Weighted clusters for the spin-1/2 XXZ model on a modulated hyperkagome lattice, J = (−0.5, 1, −0.6), Δ = −2

Spins 1/2 sit on an infinite hyperkagome lattice with a periodic pattern of couplings. Its 3D cell has six sites (A1 to A3, B1 to B3), and B1(0,0,1) is B1 shifted by (0,0,1) cells. Each cell's twelve bonds form three symmetry classes:
class 1, J₁ = −0.5: A1–A2, A1–A3, A2–A3 (making triangles)
class 2, J₂ = 1: A1–B1(0,0,1), A1–B3, A2–B1, A2–B2, A3–B2(0,−1,0), A3–B3(1,0,0) (making chains)
class 3, J₃ = −0.6: B1–B2, B1–B3(0,0,−1), B2–B3(1,1,0) (making chains)
H = Σ J (SˣᵢSˣⱼ + SʸᵢSʸⱼ + Δ SᶻᵢSᶻⱼ) counts each bond once, with Δ = −2 and ħ = 1. Bound the ground-state energy per site, e.

Bounds are rounded outwards (lower ones down, upper ones up). Unless stated otherwise, gaps and percentages come from the printed numbers.

Let t₁, t₂, t₃ be the means of ⟨SˣSˣ + SʸSʸ⟩ over each class and z₁, z₂, z₃ those of ⟨SᶻSᶻ⟩ over each class. Then e = −0.25 t₁ + t₂ − 0.3 t₃ + 0.5 z₁ − 2z₂ + 0.6 z₃. One bond splits by its total Sᶻ, with levels −0.5, 0, 0.25 in class 1; 0, 1, −0.5 in class 2; −0.6, 0, 0.3 in class 3. Term by term, e ≥ −(3/2) × 0.5 − (1/2) × 0.6 = −1.0500.

Any state bounds e from above. These repeat a unit along the given cell vectors, perhaps with commuting or disjoint gates on top, so that interval arithmetic can evaluate them on the infinite lattice.
optimized unit | repeated by | e ≤
18 unentangled spins | (1,1,1) (1,0,−1) (0,1,−1) | −0.4077
twelve spins with 24 commuting gates exp(−iθSᶻSᶻ), one a bond, in local axes | (1,1,1) (1,0,0) (0,1,−1) | −0.4539
one 14-site and one 10-site cluster | (1,2,1) (1,1,−1) (1,0,1) | −0.4394
one 14-site and one 10-site cluster joined by four 4-site and two 3-site gates | (1,2,1) (1,1,−1) (1,0,1) | −0.4630

For Anderson's cluster bound, spread one cell's total couplings, −1.5 for t₁, 6 for t₂, −1.8 for t₃, 3 for z₁, −12 for z₂ and 3.6 for z₃, over the matching terms in a cluster, to make an operator W. Averaged over its symmetry copies, ⟨W⟩ = 6e in the ground state, so e ≥ λ/6 for its lowest eigenvalue λ. The weights can be tuned, and other terms added with weights that cancel over equivalent places, since neither changes that average. These are six of 50 clusters tried with tuned weights, each the best trade-off of bound and simplicity in its size range, except III, picked as a weaker contrast:
I, a class-2 bond with four of its five neighbours: A1, B1(0,0,1), B3, A3, A2, B2(0,0,1)
II, a class-2 bond with its five neighbours and one further site: A1, B1(0,0,1), B3, A3, A2, B2(0,0,1), A2(0,0,1), B2(−1,−1,0)
III, a class-1 triangle with its six neighbours: A1, A2, A3, B1, B2, B3, B1(0,0,1), B2(0,−1,0), B3(1,0,0)
IV, a class-3 bond with four of its five neighbours and four further sites: B1, B2, A1(0,0,−1), A3(0,1,0), B3(0,0,−1), B3(1,1,0), A1(0,1,0), A3(0,0,−1), A2(0,1,0), A2(0,0,−1)
V, a triangle with four of its six neighbours and four further sites: A2, B1, B2, A1(0,0,−1), A3(0,1,0), B3(0,0,−1), B3(1,1,0), A1(0,1,0), A3(0,0,−1), A2(0,1,0), A2(0,0,−1)
VI, a class-3 bond with four of its five neighbours and eight further sites: B1, B2, A1(0,0,−1), A3(0,1,0), B3(0,0,−1), B3(1,1,0), A1(0,1,0), A3(0,0,−1), A2(0,1,0), A2(0,0,−1), A1(1,1,0), A3(−1,0,−1), B1(1,1,1), B2(−1,−1,−1)

The table has certified lower bounds on e, with the number of free weights in brackets. The gap is from a row's best bound to the best trial state's energy, relative to that energy's magnitude, 0.4630.
cluster | sites | bonds by class | equal weights | tuned weights | added pair terms | added four-site terms | gap | seconds
I | 6 | 3+2+2 | −0.6088 | −0.5010 (8) | −0.5007 (12) | −0.4998 (34) | 7.9% | 0.2
II | 8 | 3+4+3 | −0.5635 | −0.4924 (14) | −0.4913 (28) | not run | 6.1% | 0.5
III | 9 | 3+6+3 | −0.5263 | none free | none free | none free | 14% | 0.1
IV | 10 | 6+4+3 | −0.5497 | −0.4896 (8) | −0.4895 (12) | not run | 5.7% | 0.6
V | 11 | 6+6+3 | −0.4998 | −0.4880 (10) | −0.4851 (16) | not run | 4.8% | 1
VI | 14 | 6+8+5 | −0.5131 | −0.4858 (14) | −0.4837 (34) | not run | 4.5% | 24
On VI, tuned weights close 54% of the gap from −0.5131 and added pair terms 4.2%. The 8 sites of II beat the 9 of III by 0.035.

Number the sites of V from 1 to 11. Each row's terms share its weight evenly.
for | terms | equal weight | mean in a ground state of that W | tuned weight
t₁ | 4–9, 5–8 | −0.5 | 0.283 | −0.947
t₁ | 4–11, 5–10 | −0.5 | 0.283 | −0.947
t₁ | 8–10, 9–11 | −0.5 | 0.378 | 0.394
t₂ | 1–2, 1–3 | 2 | −0.177 | 0.367
t₂ | 2–4, 3–5 | 2 | −0.190 | 4.345
t₂ | 4–6, 5–7 | 2 | −0.181 | 1.288
t₃ | 2–3 | −0.6 | 0.256 | −1.997
t₃ | 2–6, 3–7 | −1.2 | 0.348 | 0.197
z₁ | 4–9, 5–8 | 1 | −0.055 | 0.706
z₁ | 4–11, 5–10 | 1 | −0.055 | 0.706
z₁ | 8–10, 9–11 | 1 | −0.128 | 1.588
z₂ | 1–2, 1–3 | −4 | 0.040 | −0.833
z₂ | 2–4, 3–5 | −4 | −0.001 | −6.857
z₂ | 4–6, 5–7 | −4 | 0.026 | −4.31
z₃ | 2–3 | 1.2 | −0.054 | −0.738
z₃ | 2–6, 3–7 | 2.4 | −0.123 | 4.338
Equal weights let z₂ be −0.001 on 2–4 but 0.040 on the equivalent 1–2. Tuning gives these two terms the weights −3.4 and −0.42, and both means become 0.030 in a mixture of the tuned W's lowest states. For total Sᶻ = 1/2, 3/2, 5/2, 7/2, 9/2, W's lowest levels are −2.9278, −2.9140, −2.9251, −2.6940, −2.0220, and no other sector goes below the least of them. With these rounded weights, interval Cholesky factorization proves W ≥ −2.9279, so e ≥ −0.4880.

That optimum still tells apart operators that the lattice makes equivalent. Added terms equalize the sets (a), (b) and (c) in turn, each the best of up to four tried, using three of the six further free weights.
set | added terms | mean just before its turn | weight
(a) | SˣSˣ + SʸSʸ on 1–6, 1–7 | −0.273 | −0.24
(a) | SˣSˣ + SʸSʸ on 2–5, 3–4 | −0.213 | 0.24
(b) | Sᶻ₁Sᶻ₆, Sᶻ₁Sᶻ₇ | −0.045 | −0.31
(b) | Sᶻ₃Sᶻ₄, Sᶻ₂Sᶻ₅ | −0.033 | 0.31
(c) | SˣSˣ + SʸSʸ on 2–11, 3–10 | −0.211 | 0.12
(c) | SˣSˣ + SʸSʸ on 6–9, 7–8 | −0.230 | −0.12
The 16 earlier weights are now −0.89, −0.94, 0.33, 1.23, 3.47, 1.3, −2.01, 0.21, 0.77, 0.73, 1.5, −2.24, −5.92, −3.84, −0.52, 4.12. With this rounding, W ≥ −2.9136, so e ≥ −0.4856, a gain of 0.0024. With unrounded weights, the three steps bring 81%, 12% and 7% of the gain. The table's −0.4851 comes from a separate certificate, with all 16 free weights tuned to seven decimals.

The best lower bound is the table's entry for VI with added pair terms, whose certificate isn't printed. So −0.4837 ≤ e ≤ −0.4630, which is 0.0553 to 0.0760 below the unentangled state's −0.4077. Diagonalizing 12 sites with periods (1,1,1) (1,0,0) (0,1,−1) gives an uncertified −0.4804.
uncertified mean | optimum of cluster VI | best trial state | difference × coefficient in e
t₁ | 0.2994 | 0.2971 | 0.0006
t₂ | −0.1741 | −0.1741 | 0.0000
t₃ | 0.2865 | 0.2874 | −0.0003
z₁ | −0.0748 | −0.0619 | 0.0065
z₂ | 0.0342 | 0.0285 | 0.0114
z₃ | −0.0716 | −0.0675 | 0.0025
The last column adds up to 0.0207, which is cluster VI's gap.

Retuning cluster V, without added terms, at other values of Δ gives these bounds, beside some of its uncertified means:
Δ | e ≥ | z₁ | z₂ | z₃
−3.5 | −0.6898 | −0.08 | 0.25 | 0.24
−3 | −0.5958 | −0.08 | 0.21 | 0.19
−2.5 | −0.5301 | −0.08 | 0.06 | −0.06
−1.5 | −0.4576 | −0.07 | 0.01 | −0.08
−1 | −0.4402 | −0.06 | −0.02 | −0.07
0 | −0.4524 | −0.04 | −0.07 | −0.03
Used as a trial state at another Δ, the original ground state has energy e + (−0.25 z₁ + z₂ − 0.3 z₃)(Δ + 2), which can't be below that row's bound. Since e ≤ −0.4630, Δ = −1 gives −0.25 z₁ + z₂ − 0.3 z₃ ≥ (−0.4402 + 0.4630)/1 ≥ 0.022 and Δ = −3 gives −0.25 z₁ + z₂ − 0.3 z₃ ≤ (−0.5958 + 0.4630)/(−1) ≤ 0.133.